Casimir bounds for spins 1 on a triangular bipyramid

All 5 sites have spin s = 1. H = Σ J Sᵢ·Sⱼ over 9 bonds:
J = 1 on 1–2, 1–3, 1–4, 1–5, 2–3, 2–4, 2–5, 3–4, 3–5
Bound E₀, the lowest of its 243 energies, by splitting H into solvable pieces.

Bounds are rounded outwards (lower ones down, upper ones up). Gaps come from the printed bounds.

If H is a sum of pieces, E₀ is at least the sum of their lowest eigenvalues. S(A) sums the spins on the sites A, so S(A)² = Σ s(s+1) + 2Σ Sᵢ·Sⱼ. Two such spins of sizes a and b, coupled to c (written a ⊗ b → c), have S(A)·S(B) = [c(c+1) − a(a+1) − b(b+1)]/2. Images are under the 12 symmetries generated by (2 3), (4 5) and (1 2).

Minimizing each bond, E₀ ≥ −9×1×(1 + 1) = −18. That would need S₁·S(2,3,4,5) = −4×2 = −8, below its minimum −5.

A star is a site with some of its neighbours. A linear program shares the couplings among stars:
  0.5 S₁·S(2,3,4,5) ≥ −0.5×1×(4 + 1) = −2.5; likewise S₂·S(1,3,4,5) and S₃·S(1,2,4,5)
  0.5 S₄·S(1,2,3) ≥ −0.5×1×(3 + 1) = −2; likewise S₅·S(1,2,3)
Pairs in several pieces get their full J: 2×0.5 = 1 on 1–2, 1–4 (and pairs equivalent by symmetry). So E₀ ≥ −3×2.5 − 2×2 = −11.5. No weights do better: ⟨Sᵢ·Sⱼ⟩ = −7/6 on 1–2, 1–3, 2–3; −4/3 on 1–4, 1–5, 2–4, 2–5, 3–4, 3–5 obeys all such inequalities at this energy. But it makes S(1,2,3,4)² = 8 + 2×(−3×7/6 − 3×4/3) = −7, below its minimum 0.

Adding triangles and tetrahedra:
  0.25 S(1,2,3,4)² ≥ 0; likewise S(1,2,3,5)²
  0.5 S₄·S(1,2,3) ≥ −0.5×1×(3 + 1) = −2; likewise S₅·S(1,2,3)
Pairs in several pieces get their full J: 2×0.5 = 1 on 1–2, 1–4 (and pairs equivalent by symmetry). Subtract the squares' s(s+1) terms, 2×2 = 4. So E₀ ≥ −2×2 − 4 = −8. Bicliques such as S(1,2)·S(3,4,5) gain nothing.

S(A)², S(B)² and S(A)·S(B) commute, so mixed pieces are solvable too, bonded or not:
  S₄·S(1,2,3) + 0.25 S(1,2,3)² is least at 1 ⊗ 2 → 1: (−3) + 0.25×6 = −1.5 [2 images]
Pairs in several pieces get their full J: 2×0.5 = 1 on 1–2 (and pairs equivalent by symmetry). Subtract the squares' s(s+1) terms, 1.5×2 = 3. So E₀ ≥ −2×1.5 − 3 = −6.

Any state's mean energy bounds E₀ from above. A collinear state with 2, 3 down frustrates 1–4, 1–5, 2–3 and gives −6×1 + 3×1 = −3. In a coupled state Sᵢ acts as gᵢS(A) (projection theorem), with g = 1 at first. Joining A to B adds the energy K times the product S(A)·S(B), where K = Σ J gᵢgⱼ over the bonds between them:
  Align S(1,3) to 2: g = 1/2, inner bonds 1×1 = 1.
  Align S(4,5) to 2: g = 1/2.
  S₂ with S(4,5), 1 ⊗ 2 → 2: product (6 − 2 − 6)/2 = −1, K = 2×1×(1/2) = 1, energy −1; g scales by (2 − 1)/6 = 1/6 and 5/6.
  S(1,3) with S(2,4,5), 2 ⊗ 2 → 0: product (0 − 6 − 6)/2 = −6, K = 2×1×(1/6)×(1/2) + 4×1×(5/12)×(1/2) = 1, energy −6.
So E₀ ≤ 1 − 1 − 6 = −6, with S = 0.

method | certified E₀ | relative gap to −6.0000
9 bonds | ≥ −18.0000 | 200%
+ 41 stars | ≥ −11.5000 | 92%
+ 9 triangles and tetrahedra | ≥ −8.0000 | 33%
+ 13 bicliques | ≥ −8.0000 | 33%
2 pieces as above | ≥ −6.0000 | 0
SDP, ⟨O†O⟩ ≥ 0 for O linear in the spins (3 moments, <0.1 s) | ≥ −7.0001 | 17%
SDP, O quadratic (14 moments, <0.1 s) | ≥ −6.00001 | <0.001%
collinear | ≤ −3.0000 | 50%
coupled | ≤ −6.0000 | 0

The bounds meet: E₀ = −6 exactly, and the coupled state minimizes every piece of the last split at once.